One electron in CH₃⁸⁺, with neighbouring nuclei 0.5 bohr apart

Nuclei of charges 6, 1, 1 and 1 are fixed at the corners of a regular tetrahedron of edge 0.5 bohr. In atomic units and in the continuum, an electron has h = −∇²/2 − Σ Zₖ/rₖ. Bound its lowest level E.

Final and intermediate bounds are rounded outwards (lower ones down, upper ones up), with their coefficients rounded in the safe direction. Gaps come from the printed bounds.

1. The united atom. With kinetic shares 2/3, 1/9, 1/9, 1/9, h is an average of atoms of charge 9, so E ≥ −9²/2 = −40.5.

2. One function on each nucleus. With K = (κ² − ∇²)/2, each 1/rₖ is K/κ on e^(−κrₖ) and at most K/(2κ) on its K-orthogonal complement (Coulomb Sturmians). In K's inner product their normalized overlap is S = (1 + κd)e^(−κd) at distance d. So h's nth level is at least −κ²/2 if Σ Zₖ + λₙ ≤ 2κ, where λₙ is the nth largest eigenvalue of SₖₗZₗ.
At κ = 7.53, S is at most 0.1104 (d = 0.5), and λ₁ is at most the largest row sum with the weights 1, 0.14, 0.14, 0.14:
nucleus 1: 6 + 0.42·0.1104 ≤ 6.047
nuclei 2, 3 and 4: 1 + (6.28·0.1104)/0.14 ≤ 5.953
As 9 + 6.047 ≤ 2·7.53, E ≥ −7.53²/2 ≥ −28.36.

3. A ball around each nucleus. For any vector field F, −∇² ≥ div F − F². Take F outward, of size Z(1 − x²) with x = r/a, in disjoint balls of radius a, and zero outside. In a ball that leaves the potential −W, with W ≤ Z²(1 − x²)²/2 + 2Zx/a + Σ Zₖ/(dₖ − ax), summed over the other nuclei at distances dₖ. That sum is convex, so it lies below its chord. The resulting quartic is convex for x ≥ 0.6, and below that x² − x⁴/2 ≥ 0.82x². Outside the balls the attraction is harmonic, so it peaks on a surface, where it's below W. Hence E ≥ −max W.
Nucleus 1, a = 0.325: the chord runs from 3/0.5 = 6 to 3/0.175 ≤ 17.15, so
W ≤ 24 + 48.08x − 36x² + 18x⁴ ≤ max(24 + 0.6·48.08 − 0.36·29.52, 54.08) = 54.08.
Nuclei 2, 3 and 4, a = 0.175: the chord runs from 8/0.5 = 16 to 8/0.325 ≤ 24.62, so
W ≤ 16.5 + 20.05x − x² + x⁴/2 ≤ max(16.5 + 0.6·20.05 − 0.36·0.82, 36.05) = 36.05.
So E ≥ −54.08.

4. A trial state. Put e^(−s) at nucleus 1, with s = 6r. Its kinetic energy is (1/2)·6², and its potential is 6·v(s), with v = 1/s − (1/s + 1)e^(−2s).
Charge 6 at the centre: v = 1.
Charge 3 at distance 0.5: s = 3 and v ≥ 0.33002.
So E ≤ (1/2)·6² − 6·(6 + 3·0.33002) ≤ −23.94.

Result: −28.36 ≤ E ≤ −23.94. Relative to the trial state's total binding, 23.94, the gaps are 69.2% (united atom), 18.5% (Sturmians) and 126% (balls). The nuclei repel by 21/0.5 = 42, so the total is at least 13.64, above the −18 of separated nuclei.

Second case. Nuclei of charges 6, 1, 1 and 1 are fixed at the corners of a regular tetrahedron of edge 1.65 bohr.

1. The united atom. As in the last case.

2. A ball around each nucleus.
Nucleus 1, a = 1.0725: the chord runs from 3/1.65 ≤ 1.819 to 3/0.5775 ≤ 5.195, so
W ≤ 19.819 + 14.57x − 36x² + 18x⁴ ≤ max(19.819 + 14.57²/(4·29.52), 16.389) ≤ 21.62.
Nuclei 2, 3 and 4, a = 0.5775: the chord runs from 8/1.65 ≤ 4.849 to 8/1.0725 ≤ 7.460, so
W ≤ 5.349 + 6.075x − x² + x⁴/2 ≤ max(5.349 + 0.6·6.075 − 0.36·0.82, 10.924) ≤ 10.93.
So E ≥ −21.62.

3. A trial state. Put e^(−s) at nucleus 1, with s = 6r. Its kinetic energy is (1/2)·6², and its potential is 6·v(s), with v = 1/s − (1/s + 1)e^(−2s).
Charge 6 at the centre: v = 1.
Charge 3 at distance 1.65: s = 9.9 and v ≥ 0.10101.
So E ≤ (1/2)·6² − 6·(6 + 3·0.10101) ≤ −19.81.

Result: −21.62 ≤ E ≤ −19.81. Relative to the trial state's total binding, 19.81, the gaps are 104% (united atom) and 9.1% (balls). The nuclei repel by 21/1.65 ≥ 12.72, so the total is at least −8.9, above the −18 of separated nuclei.

Third case. Nuclei of charges 6, 1, 1 and 1 are fixed at the corners of a regular tetrahedron of edge 3 bohr.

1. The united atom. As in the last case.

2. A ball around each nucleus.
Nucleus 1, a = 1.95: the chord runs from 3/3 = 1 to 3/1.05 ≤ 2.858, so
W ≤ 19 + 8.012x − 36x² + 18x⁴ ≤ max(19 + 8.012²/(4·29.52), 9.012) ≤ 19.55.
Nuclei 2, 3 and 4, a = 1.05: the chord runs from 8/3 ≤ 2.667 to 8/1.95 ≤ 4.103, so
W ≤ 3.167 + 3.341x − x² + x⁴/2 ≤ max(3.167 + 0.6·3.341 − 0.36·0.82, 6.008) ≤ 6.01.
So E ≥ −19.55.

3. A trial state. Put e^(−s) at nucleus 1, with s = 6r. Its kinetic energy is (1/2)·6², and its potential is 6·v(s), with v = 1/s − (1/s + 1)e^(−2s).
Charge 6 at the centre: v = 1.
Charge 3 at distance 3: s = 18 and v ≥ 0.055555.
So E ≤ (1/2)·6² − 6·(6 + 3·0.055555) ≤ −18.99.

Result: −19.55 ≤ E ≤ −18.99. Relative to the trial state's total binding, 18.99, the gaps are 113% (united atom) and 2.9% (balls). The nuclei repel by 21/3 = 7, so the total is at least −12.55, above the −18 of separated nuclei.